A particle in an octomino

· A · · ·
· B C D E
F G · · ·
· H · · ·

A to H are unit squares. Bound the lowest eigenvalue λ of the continuum −∇² in the lettered region, with ψ = 0 on its walls. Then bound the probabilities of some well-occupied squares.

Bounds, including those on probabilities, are rounded outwards (lower ones down, upper ones up). Gaps and the probabilities' ranges come from the printed bounds.

Enlarging the region lowers λ, so the enclosing 5×4 box gives λ ≥ π²(1/25 + 1/16) ≥ 1.011. Rounding it into a disc of the same area 8 also lowers it (Faber–Krahn), so λ ≥ 2.4048²π/8 ≥ 2.271. Along a wall-to-wall chord of length ℓ, the kinetic energy is at least π²/ℓ² per unit probability. Summed over the axis-parallel chords through a point, 1/ℓ² is 1/16 + 1/16 = 1/8 in B; 1/16 + 1/4 = 5/16 in G; 1/16 + 1 = 17/16 in A, C, D, E and H; 1/4 + 1 = 5/4 in F. So λ ≥ π²/8 ≥ 1.233.

The inscribed 1×4 rectangle ABGH gives λ ≤ 17π²/16 ≤ 10.49. A better trial state mixes the normalized ground states of three rectangles, each extended by zero: u₁ on ABGH (1×4, level 10.49), u₂ on BCDE (4×1, level 10.49) and u₃ on FG (2×1, level 12.34). Where they overlap, (∫uᵢuⱼ, ∫∇uᵢ·∇uⱼ) is (0.139, 0.172) for u₁u₂; (0.347, 1.08) for u₁u₃. These are rounded to the safe side, and ψ = 5u₁ + 3u₂ + 3u₃ has ∫ψ² ≥ 57.58 and ∫|∇ψ|² ≤ 505.28, so λ ≤ 8.776.

Hersch's method gives each shared edge its own number p, and adds p∫ψ² over that edge to the energy on one side and −p∫ψ² on the other, which changes nothing in total. Each square then separates into intervals with these Robin coefficients at their ends (∞ at walls), and λ is at least the lowest square's level. The table gives each interval's two coefficients and its ground state, with rounded constants and coordinates measured within the square, and adds up the exact levels, each rounded down.

square | x ends: ground state | y ends: ground state | level ≥
A | (∞, ∞): sin(πx) | (−1.9, ∞): sinh(1.80(1−y)) | 9.86 − 3.24 = 6.62
B | (∞, 1.9): sin(2.27x) | (0, 1.9): cos(1.06y) | 5.14 + 1.12 = 6.26
C | (−1.9, 1.9): exp(−1.9x) | (∞, ∞): sin(πy) | −3.61 + 9.86 = 6.25
D | (−1.9, 1.9): exp(−1.9x) | (∞, ∞): sin(πy) | −3.61 + 9.86 = 6.25
E | (−1.9, ∞): sinh(1.80(1−x)) | (∞, ∞): sin(πy) | −3.24 + 9.86 = 6.62
F | (∞, −1.9): sinh(1.80x) | (∞, ∞): sin(πy) | −3.24 + 9.86 = 6.62
G | (1.9, ∞): sin(2.27(1−x)) | (1.9, 0): cos(1.06(1−y)) | 5.14 + 1.12 = 6.26
H | (∞, ∞): sin(πx) | (∞, −1.9): sinh(1.80y) | 9.86 − 3.24 = 6.62

Hence λ ≥ 6.25, set by C and D. Subdividing tightens this. Each row below uses the optimal p on its grid for the lower bound, and Rayleigh–Ritz with piecewise biquadratic functions for the upper one. Graded parts grow as 1:3:5:… from both ends.

parts per side | numbers p | functions | lower | upper | gap/upper | time
1 | 7 | 15 | 6.32 | 7.54 | 16% | 10 ms
2 equal | 46 | 93 | 6.61 | 7.44 | 11% | 20 ms
4 equal | 220 | 441 | 6.96 | 7.36 | 5.4% | 40 ms
8 equal | 952 | 1905 | 7.14 | 7.33 | 2.6% | 0.1 s
8 graded | 952 | 1905 | 7.224 | 7.309 | 1.2% | 0.1 s
16 graded | 3952 | 7905 | 7.281 | 7.306 | 0.34% | 0.5 s

The certificate's 6.25 closes 79% of the gap between Faber–Krahn's 2.271 and the upper bound 7.306.

Add a potential ±v where the ground state has probability P. As a trial state it gives λ(±v) ≤ λ ± vP, so with λ ≤ 7.306, Hersch's lower bounds on λ(+v) and λ(−v) confine P.

place | v | λ(+v) ≥ | λ(−v) ≥ | proved range of P | best trial state
B | 1 | 7.616 | 6.814 | 31.0% to 49.2% | 40.2%
G | 1 | 7.590 | 6.831 | 28.4% to 47.5% | 38.0%
C | 2 | 7.396 | 7.032 | 4.5% to 13.7% | 8.4%
F | 2 | 7.367 | 7.103 | 3.0% to 10.2% | 6.2%